Rydberg blockade on a 30-site patch of the square lattice, at detuning Δ = 6

30 atoms sit on a square grid of spacing 1 (dots are empty):
  .  1  .  .  .  .  2  .
  3  4  5  6  7  8  9  .
 10 11 12 13 14 15  .  .
  .  . 16 17 18 19 20 21
  . 22 23 24 25 26 27 28
  . 29  .  .  .  . 30  .
A radius of 2.1 blockades 108 pairs. No such pair may be doubly excited. In units of half the Rabi frequency, H = −Σ σˣᵢ − Δk on the allowed configurations, where k counts excited atoms and Δ = 6. Bound the lowest energy E₀.

Bounds, including those on Hψ/ψ, ⟨k⟩ and the cliques' levels, are rounded outwards (lower ones down, upper ones up). Widths come from the printed bounds.

Keeping the blockade only inside the cliques {1,3,4,5,11}, {2}, {6,12,13,14,17}, {7,8,9,15}, {10}, {16,22,23,24}, {18,19,25}, {20,26,27,28,30}, {21}, {29} enlarges the space, which can only lower the energy. Each clique is then a superatom whose drive grows as √size, with lowest level −(6 + √(36 + 4×5))/2 > −6.742, −(6 + √(36 + 4×4))/2 > −6.606, −(6 + √(36 + 4×3))/2 > −6.465 and −(6 + √(36 + 4×1))/2 > −6.163, so E₀ ≥ −3×6.742 − 2×6.606 − 6.465 − 4×6.163 = −64.555.

Off-diagonal elements are ≤ 0, so E₀ ≥ min Hψ/ψ for any ψ > 0 (Barta). The N(k) configurations with k excitations leave at most F(k) atoms free to be excited. Take ψ = 2.1ᵏ. Then Hψ/ψ (last column) is lowest for an excited set that leaves the most free:
k | N | such a set | its free atoms | F | −k/2.1 − 6k − 2.1F ≥
0 | 1 | {} | {1…30} | 30 | −63
1 | 30 | {2} | {1,3…7,10…30} | 27 | −63.18
2 | 327 | {2,29} | {1,3…7,10…21,24…28,30} | 24 | −63.36
3 | 1668 | {1,2,10} | {6,7,13…30} | 20 | −61.43
4 | 4284 | {1,2,10,29} | {6,7,13…21,24…28,30} | 17 | −61.61
5 | 5556 | {1,2,10,21,30} | {6,7,13…18,22,23,24,25,29} | 13 | −59.69
6 | 3574 | {1,2,10,21,29,30} | {6,7,13…18,24,25} | 10 | −59.86
7 | 1124 | {1,2,6,10,15,21,30} | {16,22,23,24,25,29} | 6 | −57.94
8 | 178 | {1,2,6,10,15,16,25,29} | {21,28,30} | 3 | −58.11
9 | 16 | {1,2,6,10,15,16,21,25,29} | {30} | 1 | −60.39
10 | 1 | {1,2,6,10,15,16,21,25,29,30} | {} | 0 | −64.77
So this ψ gives E₀ ≥ −64.77. From above, ψ = 10.9ᵏ weights the rows by N×118.81ᵏ, mostly k = 8 (1.1%), k = 9 (11.7%) and k = 10 (87.1%). The unrounded weights give ⟨k⟩ ≥ 9.8589, so E₀ ≤ −(6 + 2/10.9)⟨k⟩ ≤ −60.96.

Now let ψ be any function of k. Barta gives E₀ ≥ −61.86 if every ratio r(k) = ψ(k+1)/ψ(k) has F(k)r(k) ≤ 61.86 − 6k − k/r(k−1). Rounding each down:
  r(0) = 61.86/30 → 2.062
  r(1) = (61.86 − 6 − 1/2.062)/27 → 2.05
  r(2) = (61.86 − 12 − 2/2.05)/24 → 2.036
  r(3) = (61.86 − 18 − 3/2.036)/20 → 2.119
  r(4) = (61.86 − 24 − 4/2.119)/17 → 2.116
  r(5) = (61.86 − 30 − 5/2.116)/13 → 2.269
  r(6) = (61.86 − 36 − 6/2.269)/10 → 2.321
  r(7) = (61.86 − 42 − 7/2.321)/6 → 2.807
  r(8) = (61.86 − 48 − 8/2.807)/3 → 3.669
  r(9) = (61.86 − 54 − 9/3.669)/1 → 5.407
and finally 61.86 − 60 − 10/5.407 ≈ 0.011 ≥ 0. This is a tridiagonal eigenproblem with squared off-diagonals (k+1)F(k) = 30, 54, 72, 80, 85, 78, 70, 48, 27, 10. Rayleigh's upper bound replaces F(k) by its mean (k+1)N(k+1)/N(k), giving 30, 2²×327/30 ≈ 43.6, 3²×1668/327 ≈ 45.9, 4²×4284/1668 ≈ 41.1, 5²×5556/4284 ≈ 32.4, 6²×3574/5556 ≈ 23.2, 7²×1124/3574 ≈ 15.4, 8²×178/1124 ≈ 10.1, 9²×16/178 ≈ 7.28, 10²×1/16 ≈ 6.25.

Or each excited atom brings its own factor:
atoms | neighbours | factor | true occupation ≈
2, 29 | 2: {8,9} | 5.64 | 0.97
1, 30 | 1: {3,4,5,11} | 5.59 | 0.97
10, 21 | 10: {3,4,11,12} | 5.6 | 0.97
3, 28 | 3: {1,4,5,10,11} | 0.43 | <0.0001
9, 22 | 9: {2,7,8,15,20} | 0.32 | <0.0001
4, 27 | 4: {1,3,5,6,10,11,12} | 0.16 | <0.0001
8, 23 | 8: {2,6,7,9,14,15,19} | 0.22 | <0.0001
6, 25 | 6: {4,5,7,8,12,13,14,17} | 5.59 | 0.97
7, 24 | 7: {5,6,8,9,13,14,15,18} | 0.49 | <0.0001
5, 26 | 5: {1,3,4,6,7,11,12,13,16} | 0.26 | <0.0001
11, 20 | 11: {1,3,4,5,10,12,13,16,22} | 0.16 | <0.0001
15, 16 | 15: {7,8,9,13,14,18,19,20,26} | 5.58 | 0.97
12, 19 | 12: {4,5,6,10,11,13,14,16,17,23} | 0.43 | <0.0001
14, 17 | 14: {6,7,8,12,13,15,17,18,19,25} | 0.25 | <0.0001
13, 18 | 13: {5,6,7,11,12,14…18,24} | 0.2 | <0.0001
Of the 16,759 configurations, none is worse than the first of these three:
  none excited, all free: −4×5.59 − 2×5.64 − 4×0.43 − 4×0.16 − 2×0.26 − 2×0.49 − 2×0.22 − 2×0.32 − 2×5.6 − 2×0.2 − 2×0.25 − 2×5.58 ≥ −61.840
  {2} excited, {1,3…7,10…30} free: −6 − 1/5.64 − 4×5.59 − 4×0.43 − 4×0.16 − 2×0.26 − 2×0.49 − 2×5.6 − 2×0.2 − 2×0.25 − 2×5.58 − 0.32 − 0.22 − 5.64 ≥ −61.838
  {2,29} excited, {1,3…7,10…21,24…28,30} free: −12 − 2/5.64 − 4×5.59 − 4×0.43 − 4×0.16 − 2×0.26 − 2×0.49 − 2×5.6 − 2×0.2 − 2×0.25 − 2×5.58 ≥ −61.835
So E₀ ≥ −61.840, against −64.77 with one factor.

Barta's and Rayleigh's bounds, each optimized separately, with parameters counted after symmetry and widths relative to the 1.623429 that driving provably gains below −60:
  ψ(k), from the two tridiagonal eigenvalues (10 parameters): [−61.8525, −60.9778], 54%
  a factor per excited atom (15 parameters, 0.2 s): [−61.7861, −61.6234], 10%
  × a function of k (24 parameters, 0.2 s): [−61.6339, −61.6234], 0.65%
  × a factor per free atom (37 parameters, 2 s): [−61.62355, −61.62342], 0.0080%
  × pair factors at distance 2 in the blockade graph (113 parameters, 16 s): [−61.623444, −61.623429], <0.001%
  eigenvector (all 16,759 configurations): [−61.623430, −61.623429]

Eigenvectors also give E₀ ≥ −59.1903 at Δ = 5.75 and −64.0616 at 6.25. By concavity in Δ, the ground state's ⟨k⟩ lies between 4(61.623429 − 59.1903) = 9.732516 and 4(64.0616 − 61.623429) = 9.752684. So a measurement finds the one maximum independent set with probability ≥ ⟨k⟩ − 9 ≥ 0.732516 (numerically 0.77).